Boundary terms in a cluster bound for the depleted Kondo model on the stub chain at n = 1

Spin-½ electrons move on an infinite one-dimensional lattice with sites A, B and C in each cell. Each site i of kind A also has a localized spin ½, labelled i′. Each cell's bonds, with the far end's cell offset in brackets, are of two types:
  α (backbone): A–B, B–A(1), with t = 1
  β (stubs): A–C, with t = 0.5
Coordination numbers are 3 for A, 2 for B, and 1 for C.

  H = −Σ_bonds t T_ij + Σ_sites J_K S_i·S_i′,

with T_ij = Σ_σ (c†_iσ c_jσ + h.c.) and S_i the spin at i. Here J_K = 6 on A; J_K = 0 on B and C. There is n = 1 electron per site, and e is the ground-state energy per site.

Take the cluster A0 B0 C0 A1, with sites numbered 1 to 4 in that order. Sites are named by position, so B1 is site B of cell 1. Which equalities between the means of equivalent operators raise its lower bound on e most, starting from equal weights?

Bounds are rounded outwards (lower ones down, upper ones up). Gaps and percentages come from the printed numbers.

Averaging a ground state over the lattice's symmetries keeps its energy and gives equivalent terms equal means. So if a cluster operator h has the same total coefficient, for each type of term, as one cell of H, then 3e = ⟨h⟩, which is at least the lowest level λ of h over all sectors of particle number and Sᶻ. Particle–hole symmetry makes a chemical potential unnecessary. A cluster's means refer to the lowest state of h, or to a mixture if there are several. The cluster has the bonds α 12 24, β 13. Equal weights give
  h = −(T_12 + T_24) − 0.5 T_13 + 3(S_1·S_1′ + S_4·S_4′),
and e ≥ −1.8634. The largest sector has 104 states. Some of the means that should agree are (uncertified)
  S_1·S_1′ −0.545, S_4·S_4′ −0.599;
  T_12 0.950, T_24 0.928.

Upper bounds come from trial states. Uncorrelated sites, filled at random so as to minimize just the on-site terms, have energy −1.5. A Fermi sea among frozen local spins (a net spin of 0.17 per site) gives e ≤ −1.0771. A matrix-product state of bond dimension 16 gives e ≤ −1.6825, with Sᶻ = 1 per cell. A gap is the distance from a lower bound to −1.6825, relative to the energy −1.5 + 1.6825 = 0.1825 gained over the uncorrelated sites.

If operators F and G are equivalent in the lattice, a multiple of F − G may be added to h, and the best one forces ⟨F⟩ = ⟨G⟩. We write q_i = n_i − 1, X_ij = Σ_σ (c†_iσ c_jσ + h.c.)(n_i,−σ − ½) and S_ij = ½ c†_i σ c_j + h.c. (σ being the Pauli matrices). For the five types of operator whose means disagree most, among simple ones on up to three orbitals, imposing just the most violated relation gives
  S_1·S_1′ − S_4·S_4′, with mean 0.054: e ≥ −1.8617;
  q_1² − q_4², with mean 0.047: e ≥ −1.8619;
  q_1² T_24 − q_4² T_12, with mean 0.046: e ≥ −1.8600;
  q_4² S_1·S_1′ − q_1² S_4·S_4′, with mean 0.036: e ≥ −1.8619;
  T_12 − T_24, with mean 0.022: e ≥ −1.8633.
Each step below makes such trials and keeps the best, reoptimizing all coefficients. An arrow is a translation, and ~ another symmetry.
step | F | G | their sites | ⟨F⟩, ⟨G⟩ before | both after | lower bound | its rise as a share of the starting gap
1 | q_1² T_24 | q_4² T_12 | A0 B0 A1 ~ A1 A0 B0 | 0.137, 0.091 | 0.110 | −1.8600 | 1.9%
2 | X_14 | X_41 | A0 A1 ~ A1 A0 | 0.108, 0.071 | 0.090 | −1.8583 | 0.9%
3 | q_2² q_4² | q_1² q_2² | B0 A1 ~ A0 B0 | 0.163, 0.127 | 0.145 | −1.8568 | 0.8%
4 | S_1·S_1′ | S_4·S_4′ | A0 → A1 | −0.551, −0.600 | −0.581 | −1.8511 | 3.2%
5 | T_24 | T_12 | B0 A1 ~ A0 B0 | 0.962, 0.902 | 0.961 | −1.8463 | 2.7%
6 | S_1′·S_14 | S_4′·S_14 | A0 A1 ~ A1 A0 | 0.181, 0.141 | 0.153 | −1.8436 | 1.5%

At step 4 the largest mismatch, 0.068 between T_12 and T_24, would have gained 0.0017, against 0.0057 for the one kept. Steps 1, 2, 3 and 6 bring in operators that h did not contain. Rounded to three decimals, the final certificate adds to h
  −0.19(q_1² T_24 − q_4² T_12) − 0.322(X_14 − X_41) − 0.184(q_2² q_4² − q_1² q_2²) + 2.755(S_1·S_1′ − S_4·S_4′) + 0.829(T_24 − T_12) + 0.356(S_1′·S_14 − S_4′·S_14).
With 0, 1, 2, … electrons the lowest levels are about 0.00, −5.11, −5.31, −5.525, −5.531, −5.525, −5.31, −5.11, 0.00. The proved minimum gives e ≥ −5.5307/3 ≥ −1.8436.

Optimizing the weights of H's terms imposes 2 relations and gives −1.8496. Whole families (on any orbitals, primed or not), with P_ij = c†_i↑ c†_i↓ c_j↓ c_j↑ + h.c. and Y_ij = Σ_σ (c†_iσ c_jσ + h.c.)(n_i,−σ − n_j,−σ)², add to that:
family | more relations | lower bound | share of that gap closed
+ q_k² S_i·S_j | 8 | −1.8437 | 3.5%
+ S_k·S_ij | 1 | −1.8443 | 3.2%
+ S_i·S_j | 3 | −1.8458 | 2.3%
+ X_ij | 1 | −1.8471 | 1.5%
+ Y_ij | 1 | −1.8482 | 0.8%
+ q_i² | 1 | −1.8494 | 0.1%
+ q_k² T_ij | 1 | −1.8495 | 0.1%
+ the families on up to two orbitals together | 9 | −1.8437 | 3.5%
+ the families on up to three orbitals together | 19 | −1.8434 | 3.7%
The single families' largest mismatches at the optimized weights are q_4² S_1·S_4′ −0.006 against q_1² S_1′·S_4 −0.028; S_1′·S_14 0.236 against S_4′·S_14 0.098; S_1·S_4′ −0.030 against S_1′·S_4 −0.064; X_14 0.125 against X_41 0.070; Y_24 0.878 against Y_12 0.847; q_1² 0.181 against q_4² 0.171; q_4² T_12 0.109 against q_1² T_24 0.102.
The families q_i q_j, P_ij and q_i² q_j², with three relations in all, gain next to nothing alone and have no row. The last row took 0.3 s from a warm start, and the six chosen relations reach 99.0% of its gain over their starting point.

The gap 0.1609 of the best bound splits among the terms of H by the difference of their uncertified means:
term | coefficient per site | mean in the bound | in the best trial state | part of the gap
S_i·S_i′ on A | 2 | −0.5789 | −0.6482 | −0.1386
T_ij on α bonds | −2/3 | 0.9490 | 0.5126 | 0.2909
T_ij on β bonds | −1/6 | 0.3177 | 0.2668 | 0.0085
These approximate parts add up to 0.1608.

Result: −1.8434 ≤ e ≤ −1.6825, a gap of 88%. The lower bound comes from adding the families on up to three orbitals together, by a separate certificate that is not shown.